Closed-walk bounds for the Γ-matrix Kitaev model on the anisotropic triangular lattice, K = (2, 1)

Eight-level systems, each with seven anticommuting Hermitian matrices Γ that square to 1, sit on the infinite anisotropic triangular lattice. Its 2D cell has one site (A), and A(0,1) is A shifted by (0,1) cells. Each cell's three bonds form two symmetry classes:
class 1, K₁ = 2: A–A(0,1), A–A(1,−1) (making a connected net)
class 2, K₂ = 1: A–A(1,0) (making chains)
A site uses a different Γ for each of its bonds in H = Σ K ΓᵢΓⱼ. Bound the ground-state energy per site, e, without assuming a flux sector.

Bounds are rounded outwards (lower ones down, upper ones up), and any percentage after “over” down. Gaps come from the printed bounds.

Kitaev's mapping turns H into free Majorana fermions with conserved bond signs uᵢⱼ = −uⱼᵢ = ±1. For the best signs, e = −⟨|ε|⟩/2, averaged over the eigenvalues ε of Mᵢⱼ = iKuᵢⱼ. Row sums show |ε| ≤ 10. The moments μₙ = ⟨εⁿ⟩ count closed walks, and odd loops cancel against their reverses. Let w₁, w₂ be the mean product of iu around these loops, from −1 (π flux) to 1:
w₁: A–A(0,1)–A(1,0)–A(1,−1), one square a cell
w₂: A–A(1,0)–A(1,1)–A(0,1), two squares a cell
With ΣK² = 18 at A,
  μ₂ = 18
  μ₄ = 582 + 128w₁ + 64w₂
  μ₆ = 22356 + 10560w₁ + 5568w₂ + 3744v
where −1 ≤ v ≤ 1 averages the 15 further loops a cell that 6 steps can trace.

Cauchy–Schwarz gives e ≥ −√μ₂/2 ≥ −2.1214. An even polynomial that touches t = |ε| from above at 4 and 6 uses more:
  71424 + 9328t² − 128t⁴ + t⁶ − 48000t = (t − 4)²(t − 6)²(124 + 20t + t²) ≥ 0.
Averaging gives 48000⟨|ε|⟩ ≤ 187188 − 5824w₁ − 2624w₂ + 3744v, which is at most 199380, at w₁ = −1, w₂ = −1 and v = 1. So e ≥ −3323/1600 > −2.0769.

For a trial sector, take u = 1 along each bond as listed, but −1 on A–A(0,1) and A(0,1)–A(1,1), repeated by (1,0) and (1,−2). Then w₁ = −1 and w₂ = −1, and this sector has μ₄ = 390 and μ₆ = 9588. Hölder's inequality gives e ≤ −√(μ₂³/μ₄)/2 ≤ −1.9335, and polynomials under |ε| of degree 8 and 60 give −2.0417 and −2.0632. An uncertified band sum is −2.0633.

Any even polynomial above |ε| on [0, 10] bounds e from below once every loop is given its worst flux. A linear program picks one of each degree, and Sturm's theorem checks it. The last two columns describe the uncertified optimum, and like the gap they use the loop relations.
degree | loop types | e ≥ | with loop relations | relative gap to −2.0632 | touches at t | w₁, w₂
2 | 0 | −2.1214 | −2.1214 | 2.8% | 4.2 | –
4 | 2 | −2.1018 | −2.1018 | 1.9% | 4.1, 10.0 | −1, −1
6 | 9 | −2.0754 | −2.0683 | 0.25% | 3.3, 5.3 | −1, −1
8 | 60 | −2.0754 | −2.0672 | 0.19% | 3.3, 5.2, 10.0 | −1, −1
The 1416 loop relations at degree 8 are among the linear inequalities that follow when two loops' signs fix that of a third.

The best lower bound is the table's entry for degree 8 with loop relations, from a separate polynomial that isn't printed. So −2.0672 ≤ e ≤ −2.0632. At degree 8 with the loop relations, w₁ ≥ −0.94 would force e ≥ −2.0625, so over 97% of those squares have π flux; and w₂ ≥ −0.89 would force e ≥ −2.0631, so over 94% of those squares have π flux.